The low levels of He₄H⁸⁺ as a piece of the simple cubic lattice

Nuclei 1–5, of charges 2, 2, 2, 1, 2, are fixed at (0,1,1), (1,0,1), (1,1,0), (1,1,1) and (1,1,2), in units of 1.5. An electron in ℝ³, at distances r₁, …, r₅ from them, has H = −½Δ − 2/r₁ − 2/r₂ − 2/r₃ − 1/r₄ − 2/r₅ in atomic units. Which levels lie below −3.92, and in what order?

Bounds are rounded outwards (lower ones down, upper ones up). Gaps come from the printed bounds.

The point group C₂v makes the sites within {1,2} and {3,5} equivalent. Its 4 symmetry sectors are named here by a function that belongs to each, about the centroid, (s) being the invariant one. The second level of (s) is called 2(s). One s orbital on each of the 5 sites spans 3×(s), (z) and (x−y), and the 15 p orbitals span 5×(s), 4×(z), 4×(x−y) and 2×(z(x−y)).

The table gives the distances Rᵢⱼ and, from their unrounded values, the potential of the other charges Zⱼ and ⟨H⟩ (rounded up) in each nucleus's own 1s orbital.
site | to 1 | to 2 | to 3 | to 4 | to 5 | Σ Zⱼ/Rᵢⱼ | 1s energy
1 | 0 | 2.12 | 2.12 | 1.5 | 2.12 | 3.50 | −5.48
3 | 2.12 | 2.12 | 0 | 1.5 | 3 | 3.22 | −5.21
4 | 1.5 | 1.5 | 1.5 | 0 | 1.5 | 5.33 | −5.16

By Birman–Schwinger, the levels below −(2.8)²/2 are as many as the eigenvalues above 2.8 of Σ ZᵢPᵢₙ/n, where Zᵢ is site i's charge and Pᵢₙ projects on its shell n of Sturmians (hydrogen orbitals with exponent 2.8) in the inner product of −½Δ + 3.92. Past shell N, replacing 1/n by 0 can only lower that count, and by 1/(N+1) only raise it. The larger count is finite once 9/(N+1) < 2.8, from N = 3 on. Interval arithmetic gives these numbers of levels in each sector, and of states in all:
N | (s) | (z) | (x−y) | others | states | time
2 | ≥0 | ≥0 | ≥0 | ≥0 | ≥0 | 3 ms
3 | 1–5 | 0–2 | 0–2 | 0–1 | 1–10 | 10 ms
4 | 2–4 | 1–2 | 1 | 0 | 4–7 | 20 ms
6 | 3 | 1 | 1 | 0 | 5 | 50 ms
So exactly 5 states, not counting spin, lie below −3.92.

Moving the exponent from 2.8 until a count changes encloses each level E.
level | N=4 (70 ms) | N=8 (0.2 s) | N=12 (2.2 s) | functions | last gap/(−E)
1(s) | [−6.47, −5.63] | [−6.166, −6.087] | [−6.145, −6.120] | 931 | 0.4%
2(s) | [−5.97, −4.00] | [−5.19, −4.97] | [−5.122, −5.049] | 931 | 1%
3(s) | [−4.87, −3.07] | [−4.33, −4.18] | [−4.288, −4.241] | 931 | 1%
1(z) | [−6.07, −4.23] | [−5.37, −5.17] | [−5.311, −5.248] | 811 | 1%
1(x−y) | [−6.04, −4.25] | [−5.42, −5.24] | [−5.366, −5.308] | 811 | 1%
Of 7 pairs of levels in different sectors, these columns order 0, 5 and 6. N = 12 proves 1(s) < (1(x−y), 1(z), overlapping) < 2(s) < 3(s).

The counts are also what Lehmann's method needs. If (H−λ)(H+3.92) is negative on the span of m independent trial functions of a sector, the top m of its counted levels lie above λ. With Ritz's upper bounds, even-tempered s, p, d and f Gaussians of that symmetry give
1(z) in [−5.285942, −5.285845] (184 functions, 5.4 s);
1(x−y) in [−5.34244, −5.34232] (184 functions, 5.8 s).
Taking the better of each pair of bounds, 1(s) < 1(x−y) < 1(z) < 2(s) < 3(s).

The first excitation, to 1(x−y), costs between 0.777 and 0.803.

With all lengths times 2, N = 12 gives 1(s) in [−3.88, −3.67], 1(x−y) in [−3.86, −3.63], 1(z) in [−3.76, −3.47], 2(s) in [−3.76, −3.47] and 3(s) in [−3.131, −3.067]. These enclosures don't show that any pair changes order.